Weighted cluster bounds for the t–J model on a two-dimensional net with four-rings, 8-rings and four sites per cell at n = 1/4

Spin-½ electrons move on an infinite two-dimensional lattice with sites A, B, C and D in each cell, and the operators c are projected so that no site is doubly occupied. Each cell's bonds, with the far end's cell offset in brackets, are of four types:
  α: A–B, A–B(0,1)
  β: B–C
  γ: B–D, B–D(0,1)
  δ: C–D(1,0)
Coordination numbers are 2 for A and C, 5 for B, and 3 for D.

  H = Σ_bonds [−t T_ij + J(S_i·S_j − (1/4) n_i n_j)],

with T_ij = Σ_σ (c†_iσ c_jσ + h.c.), n_i = n_i↑ + n_i↓ and S_i the spin at i. Here t = 1 and J = 0.3. There are n = 1/4 electrons per site, or 1 per cell, and e is the ground-state energy per site. How well do clusters of 2 to 10 sites bound e from below?

Bounds are rounded outwards (lower ones down, upper ones up), and levels are rounded down unless marked “about”; a tiny safety margin can shift even round values. Unless stated otherwise, gaps and percentages come from the printed numbers.

Single bonds. Sharing each site's terms equally among its bonds writes H − μ Σ n_i, with μ = −3.2, as a sum of two-site operators h.
  α, 2 per cell (1 = A, 2 = B): h = −T_12 + 0.3 S_1·S_2 − 0.075 n_1 n_2 + 1.6 n_1 + 0.64 n_2. With N = 0 to 2 electrons the lowest levels are 0, 1.12 − 0.04√769 ≥ 0.0107 and 1.94.
  β, 1 per cell (1 = B, 2 = C): h = −T_12 + 0.3 S_1·S_2 − 0.075 n_1 n_2 + 0.64 n_1 + 1.6 n_2. The levels are 0, 1.12 − 0.04√769 ≥ 0.0107 and 1.94.
  γ, 2 per cell (1 = B, 2 = D): h = −T_12 + 0.3 S_1·S_2 − 0.075 n_1 n_2 + 0.64 n_1 + (16/15) n_2. The levels are 0, −0.1692 and 211/150.
  δ, 1 per cell (1 = C, 2 = D): h = −T_12 + 0.3 S_1·S_2 − 0.075 n_1 n_2 + 1.6 n_1 + (16/15) n_2. The levels are 0, 4/3 − (1/15)√241 ≥ 0.2983 and 71/30.
A cell has ⟨Σ n_i⟩ = 1, so e ≥ [2 × (0) + 0 + 2 × (−0.1692) + 0 − 3.2]/4 = −0.8846.

Upper bounds come from trial states. Uncorrelated sites, filled at random, have energy −9/1280. A Fermi sea with one fixed spin direction on each site (a net spin of 0.12 per site) gives e ≤ −0.5725. Separate strips holding 11/12 of the bonds, in matrix-product states of bond dimension 120, give e ≤ −0.5949. A gap is the distance from a lower bound to −0.5949, relative to the energy −9/1280 + 0.5949 ≈ 0.5879 gained over the uncorrelated sites.

Anderson's clusters. Averaging a ground state over the lattice's symmetries keeps its energy and gives equivalent terms equal means. So if a cluster operator h has the same total coefficient, for each type of term, as one cell of H − μ Σ n_i, then 4e − μ = ⟨h⟩, which is at least the lowest level λ of h over all sectors of particle number and Sᶻ. Each bound has its own best μ, and a cluster's means refer to a mixture of the lowest states of h with the right density. Several clusters (I, II, …) may share h, and then their λ add. In equal sharing, each of them counts once for every symmetric copy that it has per cell. The table gives the lower bound on e when each total is shared equally, and when the shares are optimized. Sites are named by position, so B10 is site B of cell (1,0).
row | sites | shape | bonds | largest sector | equal weights | optimized | gap | seconds
(a) | A00 B00 D01; B00 C00 D10 | path; path | 1α 1γ; 1β 1δ | 6 | −0.8684 | −0.8234 | 39% | <0.1
(b) | A00 B00 C00 D01; C01 A10 B10 D11 | star; path | 1α 1β 1γ; 1α 1γ 1δ | 12 | −0.8376 | −0.8234 | 39% | 0.1
(c) | B01 C01 B10 D11; A00 B00 B01 D01 | path; 4-ring | 1β 1γ 1δ; 2α 2γ | 12 | −0.7816 | −0.7604 | 28% | 0.1
(d) | C01 A10 B10 C10 D11 | tree | 1α 1β 1γ 1δ | 30 | −0.7861 | −0.7859 | 32% | <0.1
(e) | B01 C01 A10 B10 D11 | path | 1α 1β 1γ 1δ | 30 | −0.8360 | −0.7857 | 32% | <0.1
(f) | C01 A10 B10 C10 B11 D11 | 4-ring, two dangling sites | 2α 1β 2γ 1δ | 90 | −0.7251 | −0.7201 | 21% | 0.1
(g) | B01 C01 A10 B10 B11 D11 | 4-ring, two dangling sites | 2α 1β 2γ 1δ | 90 | −0.7325 | −0.7304 | 23% | 0.1
(h) | C01 A10 B10 C10 B11 C11 D11 | 4-ring, three dangling sites | 2α 2β 2γ 1δ | 210 | −0.7206 | −0.7155 | 21% | 0.2
(i) | C01 A10 B10 C10 B11 D11 D20 | 4-ring, three dangling sites | 2α 1β 2γ 2δ | 210 | −0.7828 | −0.7177 | 21% | 0.3
(j) | C02 A10 A11 B11 C11 D11 B12 D12 | 4-ring, four dangling sites | 3α 1β 3γ 1δ | 560 | −0.7724 | −0.7084 | 19% | 1
(k) | C02 A10 B10 A11 B11 C11 D11 B12 D12 | two 4-rings, two dangling sites | 4α 1β 4γ 1δ | 1680 | −0.7300 | −0.6877 | 16% | 2
(l) | C01 C02 A10 B10 A11 B11 C11 D11 B12 D12 | two 4-rings, three dangling sites | 4α 1β 4γ 2δ | 4200 | −0.7149 | −0.6782 | 14% | 7
With equal weights (d), (e), (i), (j) and (k) each lose to some smaller cluster. Optimized, (j) with 8 sites beats every equal-weight row.

Number the sites as listed, from 1. Row (a) has bonds α 12, γ 23 in I and β 12, δ 23 in II. Its optimized weights, at μ = −3.29, round to
  h on I = −2 T_12 − 2 T_23 + 0.6 S_1·S_2 + 0.6 S_2·S_3 − 0.15 n_1 n_2 − 0.15 n_2 n_3 + 3.29 n_1 + 2.75 n_2 + 2.59 n_3.
  h on II = −T_12 − T_23 + 0.3 S_1·S_2 + 0.3 S_2·S_3 − 0.075 n_1 n_2 − 0.075 n_2 n_3 + 0.54 n_1 + 3.29 n_2 + 0.7 n_3.
With 0, 1, 2, … electrons the lowest levels are about 0.000, −0.005, 2.60, 7.73 on I; 0.000, 0.001, 0.58, 4.08 on II. The proved minima give e ≥ [−0.0052 − 0.0001 − 3.29]/4 ≥ −0.8239. A separate certificate, not shown, has less rounded coefficients, and its own minima over all particle numbers give −0.8234.

Row (c) has bonds β 12, γ 34, δ 24 in I and α 12 13, γ 24 34 in II. Its optimized weights, at μ = −1.77, round to
  h on I = −T_12 − 1.16 T_34 − T_24 + 0.3 S_1·S_2 + 0.87 S_3·S_4 + 0.3 S_2·S_4 − 0.075 n_1 n_2 − 0.83 n_3 n_4 − 0.075 n_2 n_4 + 0.45 n_1 + 0.68 n_3 + 1.77 n_2 + 1.7 n_4.
  h on II = −2(T_12 + T_13)/2 − 0.84(T_24 + T_34)/2 + 0.6(S_1·S_2 + S_1·S_3)/2 − 0.27(S_2·S_4 + S_3·S_4)/2 − 0.15(n_1 n_2 + n_1 n_3)/2 + 0.68(n_2 n_4 + n_3 n_4)/2 + 1.77 n_1 + 0.64(n_2 + n_3)/2 + 0.07 n_4.
The levels are about 0.00, −0.435, −0.432, 0.39, 2.73 on I; 0.00, −0.837, −0.837, 0.31, 2.66 on II. The proved minima give e ≥ [−0.4355 − 0.8371 − 1.77]/4 ≥ −0.7607. A separate certificate with less rounded coefficients gives −0.7604.

Row (f) has bonds α 23 25, β 34, γ 36 56, δ 16. Its optimized weights, at μ = −2.1, round to
  h = −1.16 T_23 − 0.84 T_25 − T_34 − 1.54 T_36 − 0.46 T_56 − T_16 + 0.34 S_2·S_3 + 0.26 S_2·S_5 + 0.3 S_3·S_4 + 0.82 S_3·S_6 − 0.22 S_5·S_6 + 0.3 S_1·S_6 − 0.13 n_2 n_3 − 0.02 n_2 n_5 − 0.075 n_3 n_4 − 0.77 n_3 n_6 + 0.62 n_5 n_6 − 0.075 n_1 n_6 + 2.1 n_2 + 1.78 n_3 + 0.32 n_5 + 0.96 n_1 + 1.14 n_4 + 2.1 n_6.
The levels are about 0.00, −0.781, −0.780, −0.02, 1.41, 3.80, 7.02. The proved minimum gives e ≥ [−0.7809 − 2.1]/4 ≥ −0.7203. A separate certificate with less rounded coefficients gives −0.7201.

Row (j) has bonds α 24 34 37, β 45, γ 46 48 78, δ 18. In its certificate, at μ = −2.05, h is the sum over rows of the coefficient times the average of the operators.
operators | equal share | mean at equal shares (uncertified) | optimized coefficient, rounded
T_ij on α bonds, total −2:
  T_24 | 1/3 | 0.39 | −0.27
  T_34 | 1/3 | 0.52 | −0.89
  T_37 | 1/3 | 0.41 | −0.84
T_ij on γ bonds, total −2:
  T_46 | 1/3 | 0.39 | −0.28
  T_48 | 1/3 | 0.45 | −1.96
  T_78 | 1/3 | 0.59 | 0.24
S_i·S_j on α bonds, total 0.6:
  S_2·S_4 | 1/3 | −0.01 | −0.71
  S_3·S_4 | 1/3 | −0.04 | 0.31
  S_3·S_7 | 1/3 | −0.01 | 1
n_i n_j on α bonds, total −0.15:
  n_2 n_4 | 1/3 | 0.01 | 0.25
  n_3 n_4 | 1/3 | 0.06 | 0.25
  n_3 n_7 | 1/3 | 0.02 | −0.65
S_i·S_j on γ bonds, total 0.6:
  S_4·S_6 | 1/3 | −0.01 | −0.51
  S_4·S_8 | 1/3 | −0.14 | 0.78
  S_7·S_8 | 1/3 | −0.02 | 0.33
n_i n_j on γ bonds, total −0.15:
  n_4 n_6 | 1/3 | 0.01 | 0.33
  n_4 n_8 | 1/3 | 0.18 | −1.99
  n_7 n_8 | 1/3 | 0.03 | 1.51
n_i on A, total 2.05:
  n_2 | 1/2 | 0.09 | −0.01
  n_3 | 1/2 | 0.22 | 2.06
n_i on B, total 2.05:
  n_4 | 1/2 | 0.48 | 1.89
  n_7 | 1/2 | 0.25 | 0.16
n_i on C, total 2.05:
  n_1 | 1/2 | 0.23 | 0.99
  n_5 | 1/2 | 0.19 | 1.06
n_i on D, total 2.05:
  n_6 | 1/2 | 0.09 | −0.07
  n_8 | 1/2 | 0.44 | 2.12
The terms that leave no choice add −T_45 − T_18 + 0.3 S_4·S_5 − 0.075 n_4 n_5 + 0.3 S_1·S_8 − 0.075 n_1 n_8.
The levels are about 0.00, −0.783, −0.785, −0.770, −0.63, −0.03, 1.09, 2.99, 6.06. The proved minimum gives e ≥ [−0.7852 − 2.05]/4 = −0.7088. A separate certificate with less rounded coefficients gives −0.7084. Equal weights let ⟨n_8⟩ exceed ⟨n_6⟩ by 0.35, and the optimum brings both to about 0.27.

Reweighting (j) gains 0.0640, or 36% of its gap at equal weights. By the unrounded bounds of separate runs, reweighting only n_i gives 79% of that gain, only n_i n_j gives 66%, only S_i·S_j gives 61% and only T_ij gives 17%. Reweighting all but n_i gives 90%, all but n_i n_j gives over 99%, all but S_i·S_j gives over 99% and all but T_ij gives 94%.

The gap 0.1135 of (j) splits among the terms of H by the difference of their uncertified means:
term | coefficient per site | mean in the bound | in the best trial state | part of the gap
T_ij on β bonds | −0.25 | 0.465 | 0.405 | 0.015
T_ij on γ bonds | −0.5 | 0.513 | 0.454 | 0.030
T_ij on δ bonds | −0.25 | 0.399 | 0.135 | 0.066
S_i·S_j on γ bonds | 0.15 | −0.045 | −0.028 | 0.003
Eight smaller terms, not listed, make up 0.0004.

Result: −0.6782 ≤ e ≤ −0.5949, a gap of 14%. The lower bound comes from row (l), by a separate certificate that is not shown. The best mean-field energy found, −0.5725, is too high by 0.0224 to 0.1057.